The two lowest ⁴P° levels of Si¹¹⁺, by Lehmann's method

Si¹¹⁺ has three electrons around a clamped point nucleus of charge Z = 14. In the continuum, H = Σᵢ(pᵢ²/2 − 14/rᵢ) + Σᵢ<ⱼ 1/rᵢⱼ hartree. The sector ⁴P° has spin 3/2, L = 1 and odd parity, with multiplets at E₁ ≤ E₂ ≤ …. Enclose E₁ and E₂.

Bounds and ranges are rounded outwards (lower ends down, upper ends up), with c and η rounded up. Gaps and the last table's ranges come from the printed numbers.

For a large nuclear charge Z, first-order perturbation theory gives:
order as Z → ∞ | configuration | energy | at Z = 14
1 | 1s2s2p | −(3/4)Z² + 0.5465Z | −139.35
2 | 96.3% 1s2s3p, 2.5% 1s2p3d and 1.2% 1s2p3s | −(49/72)Z² + 0.3772Z | −128.11
3 | 96.9% 1s2p3s, 2.4% 1s2p3d and 0.7% 1s2s3p | −(49/72)Z² + 0.4026Z | −127.75

Lehmann's method needs a proved count of the ⁴P° levels below some ρ. Bazley's inequality 1/r₁₂ ≥ P(P r₁₂ P)⁻¹P gives solvable Hamiltonians below H, where P projects on pairs from a set of hydrogenic and compact Slater-type orbitals. All omitted orbitals of each l are lowered to the first of them (marked ≥) and feel no repulsion, so the lowest state that uses one is infinitely degenerate, and caps every bound.
orbitals | states | cap (core + omitted orbitals) | E₁ ≥ | E₂ ≥ | E₃ ≥
no repulsion | – | – | −147 | −133.389 | −133.389
1s–3s, 2p–3p, 3d | 16 | ³S + ≥4p at −126.308 | −140.323 | −128.881 | −128.565
1s–3s, 2p–3p, 3d + 2 compact | 42 | ³S + ≥4p at −126.102 | −139.842 | −128.534 | −128.221
1s–4s, 2p–4p, 3d + 5 compact | 210 | ³P° + ≥4d at −125.573 | −139.663 | −128.355 | −128.021
1s–4s, 2p–4p, 3d + 14 compact | 1000 | ³P° + ≥4d at −125.551 | −139.615 | −128.306 | −127.961
1s–4s, 2p–4p, 3d–4d + 25 compact | 3825 | ³S + ≥5p at −123.840 | −139.604 | −128.297 | −127.952

From above, 450 Gaussians exp(−Σ aᵢⱼ rᵢ·rⱼ) times one component of a vector u, with u linear in the rᵢ, projected on ⁴P°, give E₁ ≤ −139.593756 and E₂ ≤ −128.2910. E₁ and E₂ are at least 11 apart; E₂ and E₃ are at least 0.33 apart. So exactly two levels lie below ρ = −127.952.

If (H − x)(H − ρ)/(H + c) is negative on a j-dimensional trial space, with H + c > 0, at least j levels lie between x and ρ. For normalized Ritz vectors ψᵢ with values Uᵢ, the inverse is needed only on Rᵢ = (H − Uᵢ)ψᵢ, and only from above (Goerisch). Split H into kinetic and potential energy, T + V. In this sector H ≥ −139.604, so a dilation gives 0.78T + V ≥ −139.604/0.78. Hence H + c ≥ 0.22(T + 40) for c = 187.8 ≥ 0.22 × 40 + 139.604/0.78. Heat kernels then give a matrix η ≥ ⟨Rᵢ,(T + 40)⁻¹Rⱼ⟩. As (ρ + c)/0.22 ≤ 273, level i loses about 273ηᵢᵢ/(ρ − Uᵢ) while that is well below the spacings. Otherwise a higher vector's loss can drag down the levels beneath it. The proved bounds solve the whole 2×2 problem, in ball arithmetic.
10 Gaussians (1.2 s): U = −139.264, −127.880. The last isn't below ρ, so this count gives no lower bound.
30 Gaussians (3.2 s):
  U₁ = −139.566, ‖R₁‖² = 2310, η₁₁ = 0.0249, proved E₁ ≥ −143.94
  U₂ = −128.248, ‖R₂‖² = 2200, η₂₂ = 0.0230, proved E₂ ≥ −140.0
80 Gaussians (7.9 s):
  U₁ = −139.5916, ‖R₁‖² = 781, loss ≈ 273 × 0.00205/11.6 = 0.048, proved E₁ ≥ −139.6395
  U₂ = −128.287, ‖R₂‖² = 817, loss ≈ 273 × 0.00325/0.335 = 2.6, proved E₂ ≥ −130.81
200 Gaussians (27 s):
  U₁ = −139.59362, ‖R₁‖² = 164, loss ≈ 273 × 1.62×10⁻⁴/11.6 = 0.0038, proved E₁ ≥ −139.59741
  U₂ = −128.290, ‖R₂‖² = 167, loss ≈ 273 × 2.28×10⁻⁴/0.338 = 0.18, proved E₂ ≥ −128.473
450 Gaussians (140 s):
  U₁ = −139.593756, ‖R₁‖² = 57.1, loss ≈ 273 × 1.29×10⁻⁵/11.6 = 3.0×10⁻⁴, proved E₁ ≥ −139.594057
  U₂ = −128.2910, ‖R₂‖² = 80.7, loss ≈ 273 × 2.16×10⁻⁵/0.339 = 0.017, proved E₂ ≥ −128.3083

Lower bounds with 450 Gaussians, and gaps relative to binding energies of about 19.7 and 8.37:
method | E₁ | E₂
comparison Hamiltonian | −139.604 (0.052%) | −128.297 (0.072%)
Lehmann without the weight 1/(H + c) | −367 (1200%) | −144.5 (194%)
one vector, ρ = the next comparison level | −139.594065 (0.0016%) | −128.3083 (0.21%)
one vector, ρ = the bound just proved for the level above | −139.594065 (0.0016%) | −128.3083 (0.21%)
both vectors together | −139.594057 (0.0015%) | −128.3083 (0.21%)
For E₁, moving ρ from −128.297 to −127.952 by including the higher vector hardly changes the gap.

The ⁴P° continuum starts at the lowest ³S level of Si¹²⁺, which a separate calculation puts in [−119.91680, −119.91677]. The best enclosures follow, with each binding energy also written as 72/ν². The last two columns are the trial states', and uncertified.
i | Eᵢ | Eᵢ − E₁ | binding | ν | ⟨Σrᵢ⟩ | repulsion
1 | [−139.594057, −139.593756] | 0 | [19.67695, 19.67729] | [1.912861, 1.912879] | 0.950 | 7.159
2 | [−128.297, −128.2910] | [11.2967, 11.3031] | [8.3742, 8.3803] | [2.9311, 2.9323] | 1.55 | 4.913